Sturmian bounds for H₁₀⁹⁺ as a twisted pentagonal prism

Nuclei 1–5 (charge 1) are at height z = 1.2, 2.55 from the z axis, at azimuths 9°, 81°, …, 297°; nuclei 6–10 (charge 1) are at height z = −1.2, 2.55 from the z axis, at azimuths −9°, 63°, …, 279°. They are held fixed. An electron in ℝ³, at distances r₁, …, r₁₀ from them, has H = −½Δ − 1/r₁ − … − 1/r₁₀ in atomic units. We enclose its ground energy E.

Bounds are rounded outwards (lower ones down, upper ones up). Gaps come from the printed bounds.

The point group D₅ makes all 10 sites equivalent. The table gives the distances Rᵢⱼ, the potential of the other charges Zⱼ, and ⟨H⟩ (rounded up) in each nucleus's own 1s orbital. Distances, overlaps and matrices are shown rounded, but used unrounded.
site | to 1–10 | Σ Zⱼ/Rᵢⱼ | 1s energy
1 | 2.53, 2.998 (×2), 3.33, 4.33, 4.85 (×2), 5.14, 5.58 | 2.38 | −2.86
Site 1 gives E ≤ −2.86, and merging all 10 units of charge gives E ≥ −50.

In the inner product of −½Δ + k²/2, k/rᵢ = Σₙ Pᵢₙ/n, where Pᵢₙ projects on the n² Sturmians of shell n about site i (hydrogen orbitals, all with exponent k). So H ≥ −k²/2 exactly when K = Σ ZᵢPᵢₙ/n is at most k (Birman–Schwinger). Past shell N, replacing 1/n by 1/(N+1) raises K and gives a lower bound on E, while replacing it by 0 gives an upper bound. As Σₙ Pᵢₙ = 1, either leaves a finite matrix.

For N = 1, K ≤ 5 + ½Σ ZᵢPᵢ₁, and that sum's nonzero eigenvalues are those of Mᵢⱼ = S(Rᵢⱼ)Zⱼ, with the overlap S(R) = (1+kR)e^(−kR). For a positive v, the top one lies between the least and greatest (Mv)ᵢ/vᵢ (Collatz–Wielandt). At k = 5.6, S(2.53) = 1.1×10⁻⁵ and the rest are under 0.0005. Each row sums to 1 + 1.1×10⁻⁵ + …, which unrounded is at most 1.001. So K ≤ 5 + 1.001/2 ≤ 5.6, and E ≥ −15.68.
For the upper bound, K ≥ Σ ZᵢPᵢ₁. At k = 1.37, S(2.53) = 0.140, S(2.998) = 0.084, S(3.33) = 0.058, S(4.33) = 0.018, S(4.85) = 0.0099, S(5.14) = 0.0070 and S(5.58) = 0.0041. Each row sums to 1 + 0.140 + 2×0.084 + 0.058 + 0.018 + 2×0.0099 + 0.0070 + 0.0041, which unrounded is at least 1.414. So K reaches 1.414 ≥ 1.37, and E ≤ −0.93845.

More shells, with k tuned, give these bounds in interval arithmetic. Only functions invariant under D₅ are needed, as the ground state is positive.
N | functions | tail 10/(N+1) | lower | upper | gap/(−E) | time
1 | 1 | 5 | −15.2 | −0.9 | 432% | 20 ms
2 | 5 | 10/3 | −8.01 | −1.42 | 199% | 20 ms
3 | 14 | 5/2 | −5.30 | −1.95 | 101% | 20 ms
4 | 30 | 2 | −4.04 | −2.46 | 48% | 20 ms
6 | 91 | 10/7 | −3.39 | −3.12 | 8.2% | 50 ms
8 | 204 | 10/9 | −3.331 | −3.284 | 1.4% | 0.1 s
12 | 650 | 10/13 | −3.317 | −3.305 | 0.36% | 0.8 s
16 | 1496 | 10/17 | −3.3142 | −3.3100 | 0.13% | 5.8 s
17 | 1785 | 5/9 | −3.3140 | −3.3104 | 0.11% | 11 s
From N = 8 to 17 the gap falls like N^−3.4. The upper bound passes site 1's −2.86 by N = 6. An uncertified Ritz calculation in 466 Gaussians gives −3.3126.

A cut only misprices the weight beyond it. Here, uncertified, are the N = 17 trial state's weights ⟨Pᵢₙ⟩ in percent, the Gaussians' ⟨1/rᵢ⟩ = −∂E/∂Zᵢ, and the same derivative of the N = 2 lower bound.
site | n=1 | 2 | 3 | 4 | 5 | 6 | 7 | n>7 | ⟨1/rᵢ⟩ | at N=2
1 | 3.3 | 7.1 | 13.6 | 20.2 | 21.4 | 16.4 | 10.1 | 7.9 | 0.363 | 1.60
So ⟨−½Δ⟩ ≈ −3.313 + 10×0.363 ≈ 0.32.

Multiplying every length by t, at N = 12, with the nuclear repulsion U ≥ 11.89/t:
t | E | gap/(−E) | E + U at least
0.25 | [−10.8672, −10.8632] | 0.037% | 36.6
0.5 | [−6.1246, −6.1194] | 0.085% | 17.6
0.75 | [−4.2916, −4.2843] | 0.17% | 11.5
1 | [−3.317, −3.305] | 0.36% | 8.57
1.25 | [−2.714, −2.696] | 0.67% | 6.79
1.5 | [−2.307, −2.278] | 1.3% | 5.61
2 | [−1.822, −1.743] | 4.5% | 4.12